A four-state model of the dipole moment μ_z of 1,3,4-thiadiazole, bounded by hand

1,3,4-Thiadiazole, C₂H₂N₂S, is the planar ring S–CH–N–N–CH, numbered 1 to 5 in that order. The ring atoms lie on a circle in the yz plane, with z pointing from its centre to S1 and numbers increasing from +z towards +y, and outside bonds are radial. Its bonds, and their symmetric copies, are S1–C2 = 1.73, C2–N3 = 1.31, N3–N4 = 1.34 and C–H = 1.09 Å. Take the Coulomb Hamiltonian Ĥ of 6 π electrons (38 more are frozen) in 5 orbitals: π₁² π₂² π₃² of Hartree–Fock (RHF) in cc-pVDZ, and the 2 virtual π combinations closest to the STO-3G space. A is the dipole moment μ_z, Σqz over all charges q, about the centre of nuclear charge (in D).

Keep only the RHF determinant Φ and the normalized parts π₃² → π₄² of ĤΦ, π₂ → π₄ of AΦ and π₁ π₃ → π₄ π₅ of ĤΦ. In that order, rounding defines a finite model. With rows separated by semicolons, the energy above Φ's, in 0.01 Eh, is
H = [0, 8, 0, 11; 8, 64, −1, −16; 0, −1, 38, −7; 11, −16, −7, 106],
and A = 3.03 + 0.1B, with
B = [0, 0, 43, 0; 0, −35, 0, 0; 43, 0, 23, 0; 0, 0, 0, 0].
Enclose ⟨B⟩ in the lowest eigenvector ψ of H, whose eigenvalue is E₀. Bounds are rounded outwards.

The bounds on s² and 2sΔ, and the second proof's energy U, are rounded up before they are used. Widths and the percentage come from the printed numbers.

Without its first row and column, H has Gershgorin discs that start at 64 − 1 − 16 = 47, 38 − 1 − 7 = 30 and 106 − 16 − 7 = 83. By interlacing, its second eigenvalue is at least β = 30. The discs of B give −43 ≤ B ≤ 66. A trial vector with mean energy U and variance σ² is within an angle of ψ whose sine s obeys s² ≤ σ²/(σ² + (β − U)²). If B has mean b and variance Δ² in it, splitting ψ along and across it gives b − 2sΔ − s²(b + 43) ≤ ⟨B⟩ ≤ b + 2sΔ + s²(66 − b).

Φ itself has U = b = 0, σ² = 8² + 11² = 185 and Δ² = 43² = 1849. So s² ≤ 185/(185 + 30²) ≈ 0.171, 2sΔ ≤ 35.6, and ⟨B⟩ lies in [−43, 47].

First-order perturbation theory gives (1, −8/64, 0/38, −11/106), and 20 times that rounds to v = (20, −2, 0, −2). Then v·v = 408, Hv = (−38, 64, 16, 40) and Bv = (0, 70, 860, 0), so U = −968/408 ≈ −2.3725, σ² = 7396/408 − U² ≈ 12.498, b = −140/408 ≈ −0.343 and Δ² = 744500/408 − b² ≈ 1825. So s² ≤ 12.498/(12.498 + 32.373²) ≈ 0.0118, 2sΔ ≤ 9.29, and ⟨B⟩ lies in [−11, 10].

Correcting each entry but the first by its residual over H_ii − U gives (20, −2 − 59.3/66.4, −16/40.4, −2 − 35.3/108.4), and 5 times that rounds to v = (100, −14, −2, −12). Then v·v = 10344, Hv = (−244, 98, 22, 66) and Bv = (−86, 490, 4254, 0), so U = −26608/10344 ≈ −2.572312, σ² = 73980/10344 − U² ≈ 0.53518, b = −23968/10344 ≈ −2.317 and Δ² = 18344012/10344 − b² ≈ 1768. So s² ≤ 0.53518/(0.53518 + 32.572²) ≈ 0.000505, 2sΔ ≤ 1.89, and ⟨B⟩ lies in [−4.3, −0.3].

A second proof needs no gap. If H + λB − L is positive, its mean in ψ gives λ⟨B⟩ ≥ L − E₀ ≥ L − U, with U = −2.5723 from the last v. Each L is just under the lowest eigenvalue of H + λB, found numerically, at the best of 12 round λ of each sign. For λ = 0.02 and L = −2.6554 that matrix is [2.6554, 8, 0.86, 11; 8, 65.9554, −1, −16; 0.86, −1, 41.1154, −7; 11, −16, −7, 108.6554]. Eliminating from the last row up, exactly but shown rounded, leaves [1.54179, 9.6198, 1.56866; 9.6198, 63.59933, −2.03078; 1.56866, −2.03078, 40.66443], then [1.48128, 9.69814; 9.69814, 63.49791], and finally 1.48128 − 9.69814²/63.49791 ≈ 6×10⁻⁵. All pivots are positive, so ⟨B⟩ ≥ (−2.6554 + 2.5723)/0.02 = −4.155.

For λ = −0.02 and L = −2.5422 that matrix is [2.5422, 8, −0.86, 11; 8, 67.2422, −1, −16; −0.86, −1, 40.0822, −7; 11, −16, −7, 108.5422]. Eliminating from the last row up, exactly but shown rounded, leaves [1.42743, 9.62149, −0.1506; 9.62149, 64.88367, −2.03186; −0.1506, −2.03186, 39.63076], then [1.42685, 9.61377; 9.61377, 64.7795], and finally 1.42685 − 9.61377²/64.7795 ≈ 0.0001. All pivots are positive, so ⟨B⟩ ≤ (−2.5422 + 2.5723)/(−0.02) = −1.505.

The second proof's interval is 1.5 times narrower than the first proof's best. Together they put ⟨B⟩ in [−4.155, −1.505], and this model's ⟨A⟩ in [2.6145, 2.8795] D. Diagonalization (uncertified) gives E₀ = −2.5813, a second eigenvalue of 37.1 against β = 30, and ⟨B⟩ = −2.844, of whose size the width is 93%. With all ¹A₁ states of these orbitals, ⟨A⟩ would be 2.75; the bounds cover neither the truncation nor the rounding.